The anatomy of a DQG certificate for quintet TcCH₂⁺, (8e, 7o)

The model geometry, chosen for the quintet, is planar C2v, with these bond lengths in Å: Tc–C 1.85; each C–H 1.12. Angle: H1–C–H2 116°. H is the Coulomb Hamiltonian of 8 electrons in the 7 natural orbitals of a ⁵B₁ CASSCF/def2-SVP (core potential on Tc) solution, with 7 inner orbitals (4 a₁, 1 b₁, 2 b₂) kept full. This finite model is defined by its integrals in double precision, and its lower bounds say nothing about the continuum.

Orbitals (C2v labels; main atomic weights):
1 (a₁): σ(Tc–C); C 2p 54%, Tc 4d 31%
2 (b₁): π(Tc–C); Tc 4d 64%, C 2p 36%
3 (a₁): mixed; Tc 4d 53%, Tc 5s 31%
4 (a₂), 5 (b₂), 6 (a₁): Tc 4d
7 (b₁): π*(Tc–C); C 2p 61%, Tc 4d 36%

The determinant Φ with occupations |2211110⟩ and unpaired spins up lies at −118.7508 hartree. E is H's lowest quintet eigenvalue, in millihartree (mEh) from there, and −E will be called the correlation energy. Which spin and symmetry blocks of the D, Q and G conditions carry the lower bound, and which squares hold its slack?

Energy bounds are rounded outwards (lower ones down, upper ones up). The gaps and percentages that follow come from the printed numbers, except the channels' shares in Φ and Ψ, which are rounded to add up to 100%.

⟨H⟩ is linear in the one- and two-electron density matrices (the moments), so its minimum under conditions that every state obeys is a lower bound, here certified in interval arithmetic. The minimizing moments are called the optimum. With annihilators a, occupations n = a†a and their total N, ⟨B†B⟩ ≥ 0 for any linear combination B of monomials aa (D), a†a† (Q) or a†a (G). For aaa (T1) or a†aa (T2), the three-electron terms cancel in ⟨B†B + BB†⟩ ≥ 0. T2′ is ⟨B†B + CC†⟩ ≥ 0, where C is of type a†aa and B adds single annihilators to it. The moments are averaged over the quintet (Φ's and Ψ's below, too), and obey the sum rules ⟨S²⟩ = 6 and ⟨X(N − 8)⟩ = 0 for X = 1 or a†a. So the 8 electrons form 7 singlet and 21 triplet pairs, and the 6 holes 3 and 12. The singlet operators are P(p,q) = (a_p↑a_q↓ + a_q↑a_p↓)/√2, P(p,p) = a_p↑a_p↓ and C(p,q) = (a†_p↑a_q↑ + a†_p↓a_q↓)/√2, and the triplets are represented by R(p,q) = a_p↑a_q↑ and M(p,q) = a†_p↑a_q↓. Each condition thus splits into a singlet and a triplet channel, which are matrices with a row for each operator.

Full CI (33 ⁵B₁ functions) gives a state Ψ with the leading weights |2211110⟩ 0.8307, |2111111⟩ 0.0837, |2011112⟩ 0.0776, |1121111⟩ 0.0075, |0211112⟩ 0.0002 and occupations 1.992, 1.753, 1.007, 1.000, 1.000, 1.000, 0.247. Ψ proves E ≤ −63.360 and is numerically exact, so a lower bound's gap to that is its own slack. DQG gives E ≥ −76.13 in 0.2 s, a gap of 12.77 mEh, or 20% of the correlation energy.

The multipliers found write H − L = Σ w B†B, with L the bound and w ≥ 0 in mEh, up to the sum rules and the spin average. So in Φ the squares add up to −L = 76.13 mEh. These are the largest, with the leading terms of each normalized B (all such details are uncertified).
block | terms of B that annihilate Φ | its other terms | w | ⟨B†B⟩ in Φ | product
G singlet A₁ | 0.66 C(2,7) + 0.35 C(1,3) + 0.27 C(7,7) + … | 0.27 C(7,2) − 0.26 C(4,4) − 0.26 C(6,6) − 0.22 C(5,5) + 0.22 C(2,2) + … | 561 | 0.079 | 44.3
G triplet A₁ | 0.80 M(2,7) + 0.41 M(2,2) − 0.24 M(1,3) + … | −0.23 M(7,2) + 0.08 M(6,6) + 0.08 M(4,4) + 0.08 M(5,5) − 0.05 M(3,3) + … | 157 | 0.069 | 10.8
G singlet B₂ | 0.50 C(2,4) − 0.49 C(4,7) − 0.43 C(6,5) + … | 0.21 C(4,2) − 0.19 C(7,4) + 0.05 C(5,1) | 61.0 | 0.041 | 2.50
G singlet A₂ | 0.57 C(4,3) − 0.42 C(5,7) + 0.39 C(2,5) + … | 0.19 C(5,2) − 0.16 C(7,5) + … | 73.1 | 0.030 | 2.19
That is 79% of the sum.

In Ψ they add up to the gap, and the bound would be exact if every B annihilated Ψ. These are the largest there.
block | terms of B that annihilate Φ | its other terms | w | ⟨B†B⟩ in Ψ | product
G singlet A₁ | 0.66 C(2,7) + 0.35 C(1,3) + 0.27 C(7,7) + … | 0.27 C(7,2) − 0.26 C(4,4) − 0.26 C(6,6) − 0.22 C(5,5) + 0.22 C(2,2) + … | 561 | 0.0053 | 2.97
G triplet A₁ | 0.80 M(2,7) + 0.41 M(2,2) − 0.24 M(1,3) + … | −0.23 M(7,2) + 0.08 M(6,6) + 0.08 M(4,4) + 0.08 M(5,5) − 0.05 M(3,3) + … | 157 | 0.015 | 2.36
G singlet B₂ | 0.50 C(2,4) − 0.49 C(4,7) − 0.43 C(6,5) + … | 0.21 C(4,2) − 0.19 C(7,4) + 0.05 C(5,1) | 61.0 | 0.012 | 0.732
G singlet A₂ | 0.57 C(4,3) − 0.42 C(5,7) + 0.39 C(2,5) + … | 0.19 C(5,2) − 0.16 C(7,5) + … | 73.1 | 0.0093 | 0.680
That is 53% of the sum.

Each channel's share of those two sums, over all its squares before rounding, and the bound without it:
channel | rows | in Φ | in Ψ | E ≥ without it | factor on the gap
D singlet | 28 | 1% | < 1% | −76.29 | ×1.01
D triplet | 21 | < 1% | 4% | −76.15 | ×1.00
Q singlet | 28 | 9% | 15% | −88.1 | ×1.94
Q triplet | 21 | 1% | 3% | −77.07 | ×1.07
G singlet | 49 | 72% | 52% | −337 | ×21.4
G triplet | 49 | 17% | 26% | −78.91 | ×1.22

Without the G singlet, the optimum violates G, for example on orbitals 4, 5 [Tc 4d]. Take B₁ = a†₅↑a₄↑ and B₂ = a†₅↓a₄↓.
rounded mean of | Ψ | optimum
B₁†B₁ = n₄↑(1−n₅↑) = n₄↑ − n₄↑n₅↑ | 0.167 | 0.003
B₂†B₂ = n₄↓(1−n₅↓) = n₄↓ − n₄↓n₅↓ | 0.167 | 0.003
B₁†B₂ = a†₄↑a₅↑a†₅↓a₄↓ = −a†₄↑a†₅↓a₅↑a₄↓ | −0.167 | −0.152
In the last column the cross term's size exceeds the Cauchy–Schwarz limit √(0.003×0.003) = 0.003. For B = B₁ + B₂, ⟨B†B⟩ = 0.003 + 0.003 − 2×0.152 = −0.298, against 0.000 in Ψ.

Without the Q singlet, the optimum violates Q, for example on orbitals 1 [σ(Tc–C)] and 5 [Tc 4d]. Take B₁ = a†₅↑a†₅↓ and B₂ = a†₁↑a†₁↓.
rounded mean of | Ψ | optimum
B₁†B₁ = (1−n₅↑)(1−n₅↓) = 1 − n₅↑ − n₅↓ + n₅↑n₅↓ | 0.000 | −0.016
B₂†B₂ = (1−n₁↑)(1−n₁↓) = 1 − n₁↑ − n₁↓ + n₁↑n₁↓ | 0.000 | −0.028
B₁†B₂ = a₅↓a₅↑a†₁↑a†₁↓ = a†₁↑a†₁↓a₅↓a₅↑ | 0.000 | −0.088
The last column's −0.028 for B₂ is already impossible, and the cross term makes it worse. For B = B₁ + B₂, ⟨B†B⟩ = −0.016 − 0.028 − 2×0.088 = −0.220, against 0.000 in Ψ.

Without the G triplet, the optimum violates G, for example on orbitals 2 [π(Tc–C)], 6 [Tc 4d] and 7 [π*(Tc–C)]. Take B₁ = a†₇↑a₂↓, B₂ = a†₆↑a₆↓ and B₃ = a†₂↑a₇↓.
rounded mean of | Ψ | optimum
B₁†B₁ = n₂↓(1−n₇↑) = n₂↓ − n₂↓n₇↑ | 0.859 | 0.868
B₂†B₂ = (1−n₆↑)n₆↓ = n₆↓ − n₆↑n₆↓ | 0.500 | 0.496
B₃†B₃ = (1−n₂↑)n₇↓ = n₇↓ − n₂↑n₇↓ | 0.106 | 0.117
B₁†B₂ = a†₂↓a₇↑a†₆↑a₆↓ = −a†₂↓a†₆↑a₇↑a₆↓ | −0.103 | −0.117
B₁†B₃ = a†₂↓a₇↑a†₂↑a₇↓ = −a†₂↑a†₂↓a₇↓a₇↑ | 0.254 | 0.313
B₂†B₃ = a†₆↓a₆↑a†₂↑a₇↓ = −a†₂↑a†₆↓a₇↓a₆↑ | −0.103 | −0.117
For B = 2B₁ − B₂ − 6B₃, the last column gives ⟨B†B⟩ = 4×0.868 + 0.496 + 36×0.117 + 4×0.117 − 24×0.313 − 12×0.117 = −0.268, against 0.832 in Ψ.

Without the Q triplet, the optimum violates Q, for example on orbitals 1 [σ(Tc–C)] and 3 [mixed]. For B = a†₁↑a†₃↑, B†B = (1−n₁↑)(1−n₃↑) = 1 − n₁↑ − n₃↑ + n₁↑n₃↑ has the rounded mean 0.000 in Ψ, but −0.003 in that optimum.

Dropping a single symmetry block of G gives these lower bounds, and factors on the gap.
symmetry | rows | singlet | triplet
A₁ | 15 | −303 (×18.8) | −78.76 (×1.21)
A₂ | 10 | −85.2 (×1.71) | −76.13 (×1.00)
B₁ | 14 | −84.2 (×1.63) | −76.47 (×1.03)
B₂ | 10 | −81.20 (×1.40) | −76.13 (×1.00)

Adding three-index channels to DQG, one at a time:
added | rows | E ≥ | gap closed | seconds
T1 doublet | 112 | −66.23 | 78% | 0.3
T1 quartet | 35 | −75.96 | 1.3% | 0.2
T2′ doublet | 350 | −64.429 | 92% | 1.0
T2′ quartet | 147 | −73.10 | 24% | 0.3
all four | 644 | −64.079 | 94% | 1.4